Frustrating spins 3/2 on an elongated triangular pyramid

All 7 sites have spin s = 3/2. H = Σ J Sᵢ·Sⱼ over 12 bonds:
J = 1 on 1–4, 2–5, 3–6
J = −1 on 1–7, 2–7, 3–7
J = x on 1–2, 1–3, 2–3, 4–5, 4–6, 5–6
As x rises from 0, bound the first point x* at which the ground state's total spin changes.

Bounds are rounded outwards (lower ones down, upper ones up), and the intercepts and slopes of the states' lines are rounded up.

Write H = A + xB. For x ≤ 0, Lieb–Mattis applies to the sublattices {1,2,3,7} and {4,5,6}, of spins 4×3/2 = 6 and 3×3/2 = 9/2, so S = 3/2. Let E be the lowest energy with S = 3/2, and F that of the other 10 sectors. Certified diagonalization (0.1 s) gives, at x = 0:
S | multiplets | energy ≥ | slope ⟨B⟩ ≤
1/2 | 210 | −13.458 | 5.060
3/2 | 364 | −16.058 | 10.011
5/2 | 426 | −15.324 | 10.570
7/2 | 400 | −14.347 | 10.708
9/2 | 315 | −13.122 | 10.376
The 6 sectors left out have energy ≥ −11.582.

Split B into solvable pieces, with S(…) summing spins:
  0.5 S(1,2,3)² ≥ 0.5×(1/2)×(3/2) = 0.375
  0.5 S(4,5,6)² ≥ 0.5×(1/2)×(3/2) = 0.375
Subtract the squares' s(s+1) terms, 3×3.75 = 11.25. So B ≥ 0.375 + 0.375 − 11.25 = −10.5. By Weyl, F ≥ −15.324 − 10.5x while E's state at x = 0 gives E ≤ −16.057 + 10.011x, so x* ≥ 0.733/20.511 ≥ 0.0357.

E and F are concave, so they lie above their chords and below their states' lines ⟨A⟩ + x⟨B⟩. The spin holds while one of E's lines is under F's chords, and has changed once one of F's lines is under E's chords.
x = 2: E ≥ −27.789 with line −8.708 − 9.539x, and F ≥ −27.038 (S = 5/2) with line −8.907 − 9.065x.
  −16.057 + 10.011x minus F's chord is −0.733 at 0 and 31.003 at 2, so x* ≥ 2×0.733/31.736 ≥ 0.046.
x = 1: E ≥ −18.855 with line −10.842 − 8.011x, and F ≥ −18.47 (S = 5/2) with line −10.68 − 7.789x.
  −16.057 + 10.011x minus F's chord is −0.733 at 0 and 12.424 at 1, so x* ≥ 1×0.733/13.157 ≥ 0.055.
x = 0.5: E ≥ −15.348 with line −12.618 − 5.457x, and F ≥ −15.071 (S = 5/2) with line −12.457 − 5.224x.
  −16.057 + 10.011x minus F's chord is −0.733 at 0 and 4.0195 at 0.5, so x* ≥ 0.5×0.733/4.7525 ≥ 0.077.
x = 0.2: E ≥ −14.633 with line −15.227 + 2.978x, and F ≥ −14.212 (S = 5/2) with line −14.299 + 0.443x.
  [0, 0.2] is safe: at worst, where two of E's lines meet at 0.83/7.033, −14.875 < −14.668.
  −15.227 + 2.978x minus F's chord is −0.4194 at 0.2 and 1.333 at 0.5, so x* ≥ 0.2 + 0.3×0.4194/1.7524 ≥ 0.27.
x = 0.4: E ≥ −14.8646 with line −13.2368 − 4.0693x, and F ≥ −14.6064 (S = 5/2) with line −13.0184 − 3.9695x.
  [0.2, 0.4] is safe: at worst, where two of E's lines meet at 1.9902/7.0473, −14.385 < −14.375.
  [0.4, 0.5] is safe: at worst, where two of E's lines meet at 0.6188/1.3877, −15.051 < −14.820.
  [0.5, 1] is safe: at worst, where two of E's lines meet at 1.776/2.554, −16.412 < −16.400.
  [1, 2] is safe: at worst, where two of E's lines meet at 2.134/1.528, −22.030 < −21.869.

So S = 3/2 for every x up to 2, and x* is larger, if it exists. Classical spins start to cant near 0.127. Further diagonalization finds a ground state with S = 3/2 at x = 3, 5 and 10.